A rotating quantum dot: 7 spin-polarized electrons with angular momentum 25 at coupling 1/4

In the 2D continuum and in oscillator units, 7 spin-polarized electrons have H = Σ (pᵢ² + rᵢ²)/2 + Σ 1/(4rᵢⱼ), with 21 pairs. Bound the lowest energy E with total angular momentum 25.

Final and intermediate bounds are rounded outwards (lower ones down, upper ones up), with their coefficients rounded in the safe direction. Gaps come from the printed bounds.

1. No repulsion. Angular momentum 25 takes at least 25 quanta, so E ≥ 25 + 7 = 32.

2. A tangent. 1/r is convex in r², so 1/r ≥ 3/(2d) − r²/(2d³) for any d > 0, which leaves a solvable oscillator. The sum of rᵢⱼ² is the particle number times the sum of squared distances from the centre of mass, so only the relative modes soften, to a frequency Ω. Here Ω² = 1 − 1.75/d³ and the constant is 7.875/d. The 25 quanta cost 1 each in the centre of mass and Ω < 1 otherwise, so with zero-point motion the oscillators give at least 1 + 31Ω. At and near the optimized d:
d = 2.9: Ω = √(1 − 1.75/2.9³) ≥ 0.9634 and E ≥ 1 + 31·0.9634 + 7.875/2.9 ≥ 33.5809
d = 3.26: Ω = √(1 − 1.75/3.26³) ≥ 0.9744 and E ≥ 1 + 31·0.9744 + 7.875/3.26 ≥ 33.6220
d = 4.1: Ω = √(1 − 1.75/4.1³) ≥ 0.9872 and E ≥ 1 + 31·0.9872 + 7.875/4.1 ≥ 33.5239

3. The hyperradius. With ρ² = Σ rᵢⱼ²/7, convexity bounds the repulsion by g/ρ, where g = (1/4)·21^(3/2)/√7 ≥ 9.0932. States with exactly 25 quanta have densities ρʲexp(−ρ²) with j ≤ 61, so ⟨ρ⟩ ≤ Γ(63/2)/Γ(31) ≤ 5.5454, and the others lie at least 2 higher. By Bazley's projection, E ≥ 32 + min(9.0932/5.5454, 2) ≥ 33.6397.

4. A determinant. Fill the unit oscillator's orbitals, labelled by right and left circular quanta: (0,0) (1,0) (2,0) (4,0) (5,0) (6,0) (7,0) for all spins parallel. The pair distribution follows from the form factors ⟨a|e^(ik·r)|b⟩, quoted without e^(−x/2), where x = k²/2. Each mode contributes the Laguerre polynomial Lₙ(y) on the diagonal, and the squared modulus (m!/n!)y^(n−m)[Lₘ^(n−m)(y)]² between m < n quanta, with y = x/2.
The diagonal form factors sum to 7 − 25x/2 + 53x²/8 − 23x³/16 + 7x⁴/48 − 7x⁵/960 + x⁶/5760 − x⁷/645120, whose square is 49 − 175x + 249x² − 743x³/4 + 15719x⁴/192 − 21883x⁵/960 + 48193x⁶/11520 − 7991x⁷/15360 + 28753x⁸/645120 − 6829x⁹/2580480 + 8381x¹⁰/77414400 − 11x¹¹/3686400 + 7x¹²/132710400 − x¹³/1857945600 + x¹⁴/416179814400.
Exchange removes the sum of all squared moduli, 7 − 4x + 39x²/4 − 197x³/24 + 151x⁴/32 − 667x⁵/384 + 1973x⁶/4608 − 3307x⁷/46080 + 1067x⁸/129024 − 1693x⁹/2580480 + 787x¹⁰/22118400 − x¹¹/774144 + 223x¹²/7431782400 − x¹³/2477260800 + x¹⁴/416179814400.
Halving the rest, Σ⟨e^(ik·rᵢⱼ)⟩ = (21 − 171x/2 + 957x²/8 − 4261x³/48 + 14813x⁴/384 − 10.52890625x⁵ + 86521x⁶/46080 − 10333x⁷/46080 + 1301x⁸/71680 − 107x⁹/107520 + 3751x¹⁰/103219200 − 131x¹¹/154828800 + 169x¹²/14863564800 − x¹³/14863564800)e^(−x). By Fourier transformation, xʲe^(−x) adds to ⟨rˢ⟩ the Gaussian's value times (−s/2)(1 − s/2)…(j − 1 − s/2).
In Σ⟨1/rᵢⱼ⟩ the powers of x count as 1, 1/2, 3/4, 15/8, … times √(π/2), which gives (21 − 171/4 + 2871/32 − 21305/128 + 518455/2048 − 2547153/8192 + 19986351/65536 − 31029999/131072 + 75347415/524288 − 35115795/524288 + 1559294451/67108864 − 381197817/67108864 + 3770269503/4294967296 − 557732175/8589934592)·√(π/2) ≤ 8.8667.
Its centre of mass isn't in the ground state, so the determinant is kept whole, with the oscillator energy 32, half of it kinetic.

5. The upper bound. Stretching that state by t gives ⟨H⟩ ≤ 16/t² + 16t² + 2.2167/t. At t = 1.017, E ≤ 34.1979.

Result: 33.6397 ≤ E ≤ 34.1979. Relative to the trial energy's rise above step 1, 2.1979, the gaps are 26.2% (tangent) and 25.4% (hyperradius).

The single tangent and the same determinant at other couplings, with gaps relative to the upper bound's rise above 32:
Coupling 0.05: 32.32618 ≤ 1 + 31·√(1 − 0.35/3.2³) + 1.575/3.2 ≤ E ≤ 16(1.003² + 1/1.003²) + 0.443335/1.003 ≤ 32.44259, a gap of 26.3%
Coupling 0.15: 32.9758 ≤ 1 + 31·√(1 − 1.05/3.2³) + 4.725/3.2 ≤ E ≤ 16(1.01² + 1/1.01²) + 1.330005/1.01 ≤ 33.3232, a gap of 26.3%
Coupling 0.375: 34.4258 ≤ 1 + 31·√(1 − 2.625/3.3³) + 11.8125/3.3 ≤ E ≤ 16(1.026² + 1/1.026²) + 3.3250125/1.026 ≤ 35.2830, a gap of 26.1%
Coupling 0.625: 36.017 ≤ 1 + 31·√(1 − 4.375/3.3³) + 19.6875/3.3 ≤ E ≤ 16(1.04² + 1/1.04²) + 5.5416875/1.04 ≤ 37.428, a gap of 26.0%
Coupling 1.25: 39.913 ≤ 1 + 31·√(1 − 8.75/3.4³) + 39.375/3.4 ≤ E ≤ 16(1.08² + 1/1.08²) + 11.083375/1.08 ≤ 42.643, a gap of 25.7%